Cutting a 12-site piece of the triangular lattice into fragments: lower bounds in the attractive Hubbard model

The sites, with one orbital each, lie on a triangular grid:

   1
 2   3   4       5
       6   7   8   9  10
        11      12

The 17 nearest-neighbour bonds are 1–2–3–4, 6–7–8–9–10, 1–3, 3–6, 4–6, 4–7, 5–8, 5–9, 6–11, 7–11, 8–12 and 9–12. The Hamiltonian is H = −t Σ hᵢⱼ + U Σ nᵢ↑nᵢ↓, where hᵢⱼ = Σσ (c†ᵢσ cⱼσ + h.c.) hops along a bond. Here t = −1 and U = −2, so energies are in units of |t|.

We bound E₀, the lowest energy of this finite lattice model with 12 electrons, using interacting pieces of at most five sites.

Bounds are rounded outwards (lower ones down, upper ones up). Gaps and percentages come from the printed numbers.

From above, the best determinant found gives −23.252 and a Lanczos vector of spin 0 over 853,776 determinants gives E₀ ≤ −23.805, with a hopping energy of −15.7. For a lower bound, put xᵢ = nᵢ − 1 and qᵢ = xᵢ²/2. Since Σxᵢ = 0, the on-site terms equal −2Σqᵢ, and any multiple μΣxᵢ can be subtracted. If H is cut into pieces, E₀ is at least the sum of their lowest eigenvalues, each taken over all electron numbers N and spins S (Anderson's bound).

Start with the bonds. Each term is shared equally among those of the 17 pieces that contain it. Here μ = 0. Like pieces share a row.

piece | how many | N, S | energy ≥
h₁₂ − (q₁ + q₂) | 1 | 2, 0 | −2.56156
h₁₃ − q₁ − (1/2)q₃ | 8 | 2, 0 | −2.40986
h₃₄ − (1/2)q₃ − (2/3)q₄ | 3 | 2, 0 | −2.31283
h₃₆ − (1/2)(q₃ + q₆) | 4 | 2, 0 | −2.26557
h₉,₁₀ − (1/2)q₉ − 2q₁₀ | 1 | 2, 0 | −2.72039

So E₀ ≥ −2.56156 − 8×2.40986 − 3×2.31283 − 4×2.26557 − 2.72039 = −40.56160. The pieces' ground states disagree: ⟨q₉⟩ is 0.281 in {8, 9} but 0.325 in {9, 10} (the symmetry-averaged trial state has 0.316). Moving a little of a term to the piece where it contributes the higher energy raises the sum.

The next table tunes the shares, then adds a free-electron piece that spans the whole graph (its minimum is −Σ|one-electron levels|), and then lets overlapping pieces trade terms Sᵢ·Sⱼ, xᵢxⱼ and longer hops that cancel in the sum. Each entry has its own tuned μ. A piece that lies inside a larger one is dropped.

pieces | how many | sites in each | equal | tuned | free piece | trades | gap/hopping energy | seconds
bonds | 17 | 2 | −40.562 | −40.526 | −27.058 | −27.058 | 21% | 2.1
stars (a site and its neighbours) | 5 | 5 | −25.580 | −24.394 | −24.376 | −24.092 | 1.8% | 4.5
connected triples | 26 | 3 | −31.475 | −27.643 | −25.703 | −25.575 | 11% | 6.0
connected sets of four | 37 | 4 | −30.542 | −25.388 | −25.011 | −24.656 | 5.4% | 16

For the stars, the three steps remove 67%, 1% and 16% of the equal shares' gap.

Here is a whole certificate on the stars, with the shares from the column “tuned” rounded. Here μ = −0.1. A piece's slack is its mean in the trial state less its bound.

piece | copies | N, S | energy ≥ | slack
h₁₂ + h₁₃ + h₂₃ + 0.6h₃₄ + 0.41h₃₆ − 0.1h₄₆ − 2(q₁ + q₂) − 2.16q₃ − 0.06q₄ + 0.03q₆ + 0.1(x₁ + x₂) + 0.16x₃ − 0.16x₄ − 0.08x₆ | 1 | 6, 0 | −6.191 | 0.099
0.4h₃₄ + 0.59h₃₆ + 0.85h₄₆ + 0.61h₄₇ + 0.57h₆₇ + 0.62h₆,₁₁ + 0.3h₇,₁₁ + 0.16q₃ − 2q₄ − 1.64q₆ − 0.36q₇ − 0.79q₁₁ − 0.06x₃ + 0.3x₄ + 0.09x₆ + 0.15x₇ − 0.02x₁₁ | 1 | 4, 0 | −5.040 | 0.170
0.25h₄₆ + 0.39h₄₇ + 0.43h₆₇ + 0.38h₆,₁₁ + 0.4h₇₈ + 0.7h₇,₁₁ + 0.06q₄ − 0.39q₆ − 1.71q₇ + 0.05q₈ − 1.21q₁₁ − 0.04x₄ + 0.09x₆ + 0.13x₇ − 0.12x₈ + 0.12x₁₁ | 1 | 6, 0 | −3.403 | 0.121
0.88(h₅₈ + h₈,₁₂) + 0.39(h₅₉ + h₉,₁₂) + 0.6h₇₈ + 0.62h₈₉ − 1.48(q₅ + q₁₂) + 0.07q₇ − 2.26q₈ − 0.19q₉ + 0.09(x₅ + x₁₂) − 0.18x₇ + 0.11x₈ + 0.17x₉ | 1 | 6, 0 | −5.259 | 0.151
0.12(h₅₈ + h₈,₁₂) + 0.61(h₅₉ + h₉,₁₂) + 0.38h₈₉ + h₉,₁₀ − 0.52(q₅ + q₁₂) + 0.21q₈ − 1.81q₉ − 2q₁₀ + 0.01(x₅ + x₁₂) + 0.11x₈ − 0.07x₉ + 0.1x₁₀ | 1 | 4, 0 | −4.514 | 0.061

So E₀ ≥ −6.191 − 5.040 − 3.403 − 5.259 − 4.514 = −24.407. The slacks add up to 0.602, which is this certificate's gap, and 28% of that lies in the piece on {3, 4, 6, 7, 11}. The best entry in the table of all the cuts gives −24.092 ≤ E₀ ≤ −23.805.